Bottom of the lowest band, from local energies, in an oblique lattice with plane group p1

A particle in the infinite continuum has H = −∇² + V, where

V = 0.2 C₁ + 0.2 C₂ + 0.1 C₃
C₁ = cos x
C₂ = cos y
C₃ = sin(x − y)

The coordinates are the phases bᵢ·r of the cell's reciprocal basis, so ∇² = ∂x² + 0.5∂x∂y + 1.25∂y², with energies in units of ħ²b₁²/2m. Reciprocal vectors G = (h, j) have integer entries, and |G|² = h² + 0.5hj + 1.25j². Bound the least energy E₀, which is measured from V's mean.

Bounds are rounded outwards (lower ones down, upper ones up). Percentages come from the printed numbers.

Term by term V ≥ −(0.2×1 + 0.2×1 + 0.1×1) = −0.5, and subdividing the cell proves V ≥ v = −0.441. To improve on E₀ ≥ −0.441, write H = (∇ + ∇S)†·(∇ + ∇S) + ε, with S real and periodic. Here ε = V + ∇²S − |∇S|² is the local energy of exp(−S). The first term is nonnegative and annihilates exp(−S), so min ε ≤ E₀ ≤ max ε (Barta).

Build S from C₁, C₂ and C₃. Each symmetrized wave C below has −∇²C = tC, so its coefficient in ∇Cᵢ·∇Cⱼ is that in CᵢCⱼ times (tᵢ + tⱼ − t)/2.

wave | t | size at most
C₁ | 1 | 1
C₂ | 1.25 | 1
C₃ | 1.75 | 1
C₄ = sin x | 1 | 1
C₅ = sin y | 1.25 | 1
C₆ = cos(x − y) | 1.75 | 1
C₇ = cos(x + y) | 2.75 | 1
C₈ = cos 2x | 4 | 1
C₉ = sin(2x − y) | 4.25 | 1
C₁₀ = sin(x − 2y) | 5 | 1
C₁₁ = cos 2y | 5 | 1
C₁₂ = cos(2x − 2y) | 7 | 1

C₁² = 1/2 + (1/2) C₈, so |∇C₁|² = 1/2 − (1/2) C₈
C₁C₂ = (1/2) C₆ + (1/2) C₇, so ∇C₁·∇C₂ = (1/8) C₆ − (1/8) C₇
C₁C₃ = −(1/2) C₅ + (1/2) C₉, so ∇C₁·∇C₃ = −(3/8) C₅ − (3/8) C₉
C₂² = 1/2 + (1/2) C₁₁, so |∇C₂|² = 5/8 − (5/8) C₁₁
C₂C₃ = (1/2) C₄ + (1/2) C₁₀, so ∇C₂·∇C₃ = (1/2) C₄ − (1/2) C₁₀
C₃² = 1/2 − (1/2) C₁₂, so |∇C₃|² = 7/8 + (7/8) C₁₂

For S = s₁C₁ + s₂C₂ + s₃C₃, ε has mean −0.5 s₁² − 0.625 s₂² − 0.875 s₃², and its terms include C₁ times 0.2 − s₁, C₂ times 0.2 − 1.25 s₂ and C₃ times 0.1 − 1.75 s₃.

The coefficients 0.2, 0.16 and 2/35 would make ∇²S cancel V. Tuned for a term-by-term estimate, S = 0.2 C₁ + 0.16 C₂ + 0.057 C₃ gives
ε = −0.038842875 + 0.00025 C₃ − 0.00912 C₄ + 0.00855 C₅ − 0.008 C₆ + 0.008 C₇ + 0.02 C₈ + 0.00855 C₉ + 0.00912 C₁₀ + 0.016 C₁₁ − 0.002842875 C₁₂.
The waves add up to at most 0.09044 in size, so E₀ ≥ −0.1293.

Tuned for the true minimum, S = 0.17 C₁ + 0.14 C₂ + 0.055 C₃ gives
ε = −0.029346875 + 0.03 C₁ + 0.025 C₂ + 0.00375 C₃ − 0.0077 C₄ + 0.0070125 C₅ − 0.00595 C₆ + 0.00595 C₇ + 0.01445 C₈ + 0.0070125 C₉ + 0.0077 C₁₀ + 0.01225 C₁₁ − 0.002646875 C₁₂.
At (π/2, 3π/2), ε ≈ −0.0762, and subdivision proves −0.0836 ≤ ε ≤ 0.055 everywhere.

Since min ε is concave in S, it can be maximized numerically, and then proved by subdivision. The listed waves join S in order of their terms' sizes in the last ε above. The shortfall is measured from the upper end of −0.03845 ≤ E₀ ≤ −0.03844, which Ritz's method and a Schur complement give in 445 fully symmetric functions (the ground state is positive, so it has that symmetry).

waves in S | rounded coefficients of C₁, C₂, C₃ | E₀ ≥ | relative shortfall | time
C₁, C₂ and C₃ | 0.17, 0.14, 0.055 | −0.0836 | 117% | 26 ms
+ C₈, C₁₁ | 0.19, 0.15, 0.055 | −0.0568 | 48% | 0.3 s
+ C₄, C₅, C₁₀ | 0.19, 0.16, 0.055 | −0.0533 | 39% | 65 ms
+ C₆, C₇, C₉, C₁₂ | 0.20, 0.16, 0.057 | −0.0435 | 13% | 66 ms
+ 12 more from the previous row's ε | 0.20, 0.16, 0.057 | −0.0403 | 4.8% | 0.2 s
+ 24 more from the previous row's ε | 0.20, 0.16, 0.057 | −0.0397 | 3.3% | 0.3 s

Add one wave to C₁, C₂ and C₃ and optimize again, for six of the nine others. C₄ with a rounded coefficient of −0.0018 gives E₀ ≥ −0.0822 (removing 3.1% of the shortfall), C₈ with 0.0058 gives −0.0660 (39%), C₁₀ with 0.00038 gives −0.0822 (3.1%) and C₁₁ with 0.0043 gives −0.0675 (36%). C₅ and C₉ each remove little or nothing.

Second-order perturbation theory gives −0.2²×(1/2)/1 − 0.2²×(1/2)/1.25 − 0.1²×(1/2)/1.75 ≈ −0.03886, which is provably too low, by about 1.1% of |E₀|.